A two-dimensional donor near a hard wall

Let r₁ and r₂ be the distances from z = −0.75 and z = 0.75 on the axis. An electron is kept to z > 0, with ψ = 0 on the boundary and H = −½∇² − 1/r₂, in effective atomic units. Enclose E, the lowest level that is even in y, in the continuum (y, z) plane.

Bounds are rounded outwards (lower ones down, upper ones up), as are the least and greatest ratios before they are added. Gaps come from the printed numbers.

Removing the wall gives E ≥ −2. Moving it up to the nucleus instead gives E ≤ −2/9. The disc of radius 0.75 about the nucleus fits inside, so a local-energy bound in it gives E ≤ −0.2222.

With ξ, η = (r₁ ± r₂)/1.5 and ψ = f(ξ)g(η), 2r₁r₂(H − ε)ψ/ψ = α(ξ) + β(η), where
  αf = (1 − ξ²)f″ − ξf′ − (1.125εξ² + 1.5ξ)f,
  βg = (η² − 1)g″ + ηg′ + (1.125εη² − 1.5η)g.
For positive f and g that vanish at the wall, min α + min β ≥ 0 proves E ≥ ε, and max α + max β ≤ 0 proves E ≤ ε, since (H − ε)ψ/ψ then has one sign (Barta). Write ε = −p²/1.125. Put t = (ξ − 1)/(ξ + 1) in f and η = 1 − t in g, with derivatives in t from now on. The form f = e^(−pξ)(ξ + 1)^σ u(t), with σ = 0.75/p − 0.5, keeps α bounded. When a quotient's numerator and denominator are expanded in t^j(1 − t)^(n − j), it is a weighted mean of the ratios of their coefficients.

At p = 1.39:
  38642αu = −(38642t − 77284t² + 38642t³)u″ − (19321 − 289075.52t + 54905t²)u′ + (69645.0882 + 704t)u,
  u = 1,
  α = (69645.0882 + 704t)/38642,
  with ratios 69645.0882/38642 ≈ 1.8023, 70349.0882/38642 ≈ 1.8205.
  βg = −(2t − t²)g″ − (1 − t)g′ − (3.4321 − 5.3642t + 1.9321t²)g, and a finite β needs g″(1) = 0,
  g = (1 − t)(59 − 38t + 24t² − 5t³ + t⁵) = 59 − 97t + 62t² − 29t³ + 5t⁴ + t⁵ − t⁶,
  β = (−105.4939 + 74.9076t − 89.2039t² + 129.3211t³ − 128.1914t⁴ + 42.2284t⁵ + 5.3642t⁶ − 1.9321t⁷)/(59 − 38t + 24t² − 5t³ + t⁵),
  with ratios −105.4939/59 ≈ −1.7880, −663.5497/375 ≈ −1.7695, −1855.1302/1035 ≈ −1.7924, −2885.3709/1610 ≈ −1.7922, −2697.0805/1525 ≈ −1.7686, −1550.2161/880 ≈ −1.7616, −512.5/287 ≈ −1.7857, −73/41 ≈ −1.7805.
Since 1.802 − 1.793 > 0, E ≥ −1.7175.

At p = 1.37:
  37538αu = −(37538t − 75076t² + 37538t³)u″ − (18769 − 277222.24t + 52745t²)u′ + (64684.6322 + 806t)u,
  u = 113 − t,
  α = (7328132.4386 − 250828.8722t + 51939t²)/[37538(113 − t)],
  with ratios 7328132.4386/4241794 ≈ 1.7276, 14405436.005/8446050 ≈ 1.7056, 7129242.5664/4204256 ≈ 1.6957.
  βg = −(2t − t²)g″ − (1 − t)g′ − (3.3769 − 5.2538t + 1.8769t²)g,
  g = (1 − t)(53 − 34t + 23t² − 9t³ + 6t⁴ − 3t⁵ + t⁶) = 53 − 87t + 57t² − 32t³ + 15t⁴ − 9t⁵ + 4t⁶ − t⁷,
  β = (−91.9757 + 51.266t + 10.2264t² − 126.9559t³ + 192.2857t⁴ − 127.4544t⁵ + 18.6003t⁶ + 10.8845t⁷ − 1.8769t⁸)/(53 − 34t + 23t² − 9t³ + 6t⁴ − 3t⁵ + t⁶),
  with ratios −91.9757/53 ≈ −1.7354, −684.5396/390 ≈ −1.7552, −2206.2312/1269 ≈ −1.7386, −4139.6507/2383 ≈ −1.7372, −4933.0868/2826 ≈ −1.7456, −3779.6718/2169 ≈ −1.7426, −1824.9453/1053 ≈ −1.7331, −515.5/296 ≈ −1.7416, −65/37 ≈ −1.7568.
Since 1.728 − 1.733 < 0, E ≤ −1.6683.

Polynomials fitted to flatten α and β do better, and are checked exactly. Numerical solutions guide the fits and each ε. The ranges are taken at ε ≈ E, and gaps are relative to the free level's binding 2. Degree 2 was dropped as too coarse.
degree | range of α | range of β | lower | upper | relative gap | seconds
3 | 1.1e-5 | 0.22 | −1.83 | −1.49 | 0.17 | 0.1
4 | 1.5e-6 | 0.15 | −1.82 | −1.58 | 0.12 | 0.2
6 | 3.4e-8 | 0.0042 | −1.6930 | −1.6870 | 0.0030 | 0.1
8 | 1.1e-9 | 1.3e-4 | −1.69015 | −1.68996 | 9.5e-5 | 0.1
11 | 9.8e-12 | 7.8e-7 | −1.6900561 | −1.6900549 | 6.0e-7 | 0.2
α and β approach the separation constants 1.760 and −1.760 (uncertified).

Varying the nucleus's z:
nucleus's z | lower | upper
0.525 | −1.2756 | −1.2755
0.675 | −1.5881 | −1.5880
0.75 | −1.6901 | −1.6900
1.05 | −1.8996 | −1.8995